Sturmian bounds for BeLiH₃⁹⁺ as a pentagon

Nuclei 1–5, of charges 1, 4, 3, 1, 1, are fixed in order around a regular pentagon of side 0.5 about the origin of the xy plane, with 1 on the x axis. An electron in ℝ³, at distances r₁, …, r₅ from them, has H = −½Δ − 1/r₁ − 4/r₂ − 3/r₃ − 1/r₄ − 1/r₅ in atomic units. We enclose its ground energy E.

Bounds are rounded outwards (lower ones down, upper ones up), and the ratios Mv/v up for E's lower bound and down for its upper one. Gaps and percentages of −E come from the printed bounds.

The point group is Cs, and no two sites are equivalent. The table gives the distances Rᵢⱼ, the potential of the other charges Zⱼ, and ⟨H⟩ (rounded up) in each nucleus's own 1s orbital. Distances, overlaps and matrices are shown rounded, but used unrounded.
site | to 1 | to 2 | to 3 | to 4 | to 5 | Σ Zⱼ/Rᵢⱼ | 1s energy
1 | 0 | 0.5 | 0.809 | 0.809 | 0.5 | 14.9 | −8.15
2 | 0.5 | 0 | 0.5 | 0.809 | 0.809 | 10.5 | −18.0
3 | 0.809 | 0.5 | 0 | 0.5 | 0.809 | 12.5 | −15.6
4 | 0.809 | 0.809 | 0.5 | 0 | 0.5 | 14.2 | −8.04
5 | 0.5 | 0.809 | 0.809 | 0.5 | 0 | 12.7 | −7.84
Site 2 gives E ≤ −18.0, and merging all 10 units of charge gives E ≥ −50.

In the inner product of −½Δ + k²/2, k/rᵢ = Σₙ Pᵢₙ/n, where Pᵢₙ projects on the n² Sturmians of shell n about site i (hydrogen orbitals, all with exponent k). So H ≥ −k²/2 exactly when K = Σ ZᵢPᵢₙ/n is at most k (Birman–Schwinger). Past shell N, replacing 1/n by 1/(N+1) raises K and gives a lower bound on E, while replacing it by 0 gives an upper bound. As Σₙ Pᵢₙ = 1, either leaves a finite matrix.

For N = 1, K ≤ 5 + ½Σ ZᵢPᵢ₁, and that sum's nonzero eigenvalues are those of Mᵢⱼ = S(Rᵢⱼ)Zⱼ, with the overlap S(R) = (1+kR)e^(−kR). For a positive v, the top one lies between the least and greatest (Mv)ᵢ/vᵢ (Collatz–Wielandt). At k = 7.2, S(0.5) = 0.126 and S(0.809) = 0.020. Here are M and a v:
M | 1 | 2 | 3 | 4 | 5 | v | Mv/v
1 | 1 | 0.503 | 0.060 | 0.020 | 0.126 | 1 | 2.212
2 | 0.126 | 4 | 0.377 | 0.020 | 0.020 | 2 | 4.272
3 | 0.020 | 0.503 | 3 | 0.126 | 0.020 | 1 | 4.172
4 | 0.020 | 0.081 | 0.377 | 1 | 0.126 | 1 | 1.685
5 | 0.126 | 0.081 | 0.060 | 0.126 | 1 | 1 | 1.474
So K ≤ 5 + 4.272/2 ≤ 7.2, and E ≥ −25.92.
For the upper bound, K ≥ Σ ZᵢPᵢ₁. At k = 4.8, S(0.5) = 0.308 and S(0.809) = 0.101. Here are M and a v:
M | 1 | 2 | 3 | 4 | 5 | v | Mv/v
1 | 1 | 1.234 | 0.302 | 0.101 | 0.308 | 4 | 4.841
2 | 0.308 | 4 | 0.925 | 0.101 | 0.101 | 10 | 4.821
3 | 0.101 | 1.234 | 3 | 0.308 | 0.101 | 7 | 4.980
4 | 0.101 | 0.402 | 0.925 | 1 | 0.308 | 3 | 4.838
5 | 0.308 | 0.402 | 0.302 | 0.308 | 1 | 2 | 5.145
So K reaches 4.821 ≥ 4.8, and E ≤ −11.52.

More shells, with k tuned, give these bounds in interval arithmetic. Only functions invariant under Cs are needed, as the ground state is positive.
N | functions | tail 10/(N+1) | lower | upper | gap/(−E) | time
1 | 5 | 5 | −25.3 | −11.7 | 71% | 40 ms
2 | 20 | 10/3 | −20.6 | −15.8 | 25% | 20 ms
3 | 50 | 5/2 | −19.7 | −18.1 | 8.3% | 40 ms
4 | 100 | 2 | −19.44 | −18.77 | 3.5% | 50 ms
6 | 280 | 10/7 | −19.30 | −19.06 | 1.3% | 0.1 s
8 | 600 | 10/9 | −19.25 | −19.14 | 0.57% | 0.4 s
12 | 1820 | 10/13 | −19.222 | −19.182 | 0.21% | 6.0 s
From N = 8 to 12 the gap falls like N^−2.5. The upper bound passes site 2's −18.0 by N = 3. An uncertified Ritz calculation in 278 Gaussians gives −19.207.

A cut only misprices the weight beyond it. Here, uncertified, are the N = 12 trial state's weights ⟨Pᵢₙ⟩ in percent, the Gaussians' ⟨1/rᵢ⟩ = −∂E/∂Zᵢ, and the same derivative of the N = 2 lower bound.
site | n=1 | 2 | 3 | 4 | 5 | n>5 | ⟨1/rᵢ⟩ | at N=2
1 | 8.1 | 32.3 | 37.5 | 11.8 | 4.0 | 6.3 | 1.85 | 2.14
2 | 70.2 | 22.0 | 5.5 | 1.0 | 0.5 | 0.8 | 3.77 | 4.68
3 | 33.5 | 35.7 | 19.7 | 4.4 | 2.4 | 4.3 | 2.70 | 2.92
4 | 4.2 | 21.0 | 35.5 | 20.6 | 6.6 | 12.1 | 1.55 | 1.92
5 | 1.9 | 13.3 | 33.4 | 28.7 | 8.6 | 14.1 | 1.36 | 1.83
So ⟨−½Δ⟩ ≈ −19.21 + 1.85 + 4×3.77 + 3×2.70 + 1.55 + 1.36 ≈ 8.7. Cutting only some sites from 8 shells to 2 drops the lower bound from −19.25 to −19.56 for {5} (1.6% of −E), −19.54 for {3} (1.5%), −19.51 for {4} (1.4%), −19.39 for {1} (0.73%) and −19.33 for {2} (0.42%).

Multiplying every length by t, at N = 8, with the nuclear repulsion U ≥ 60.54/t:
t | E | gap/(−E) | E + U at least
0.25 | [−36.382, −36.356] | 0.072% | 205
0.5 | [−27.491, −27.445] | 0.17% | 93.5
0.75 | [−22.449, −22.377] | 0.32% | 58.2
1 | [−19.25, −19.14] | 0.57% | 41.2
1.25 | [−17.07, −16.90] | 1.0% | 31.3
1.5 | [−15.53, −15.29] | 1.6% | 24.8
2 | [−13.60, −13.16] | 3.3% | 16.6
E rises with t (Lieb–Simon), so each row's lower bound holds out to the next, starting from −50 at t = 0. That keeps E + U above Be³⁺'s −8 for all t ≤ 2.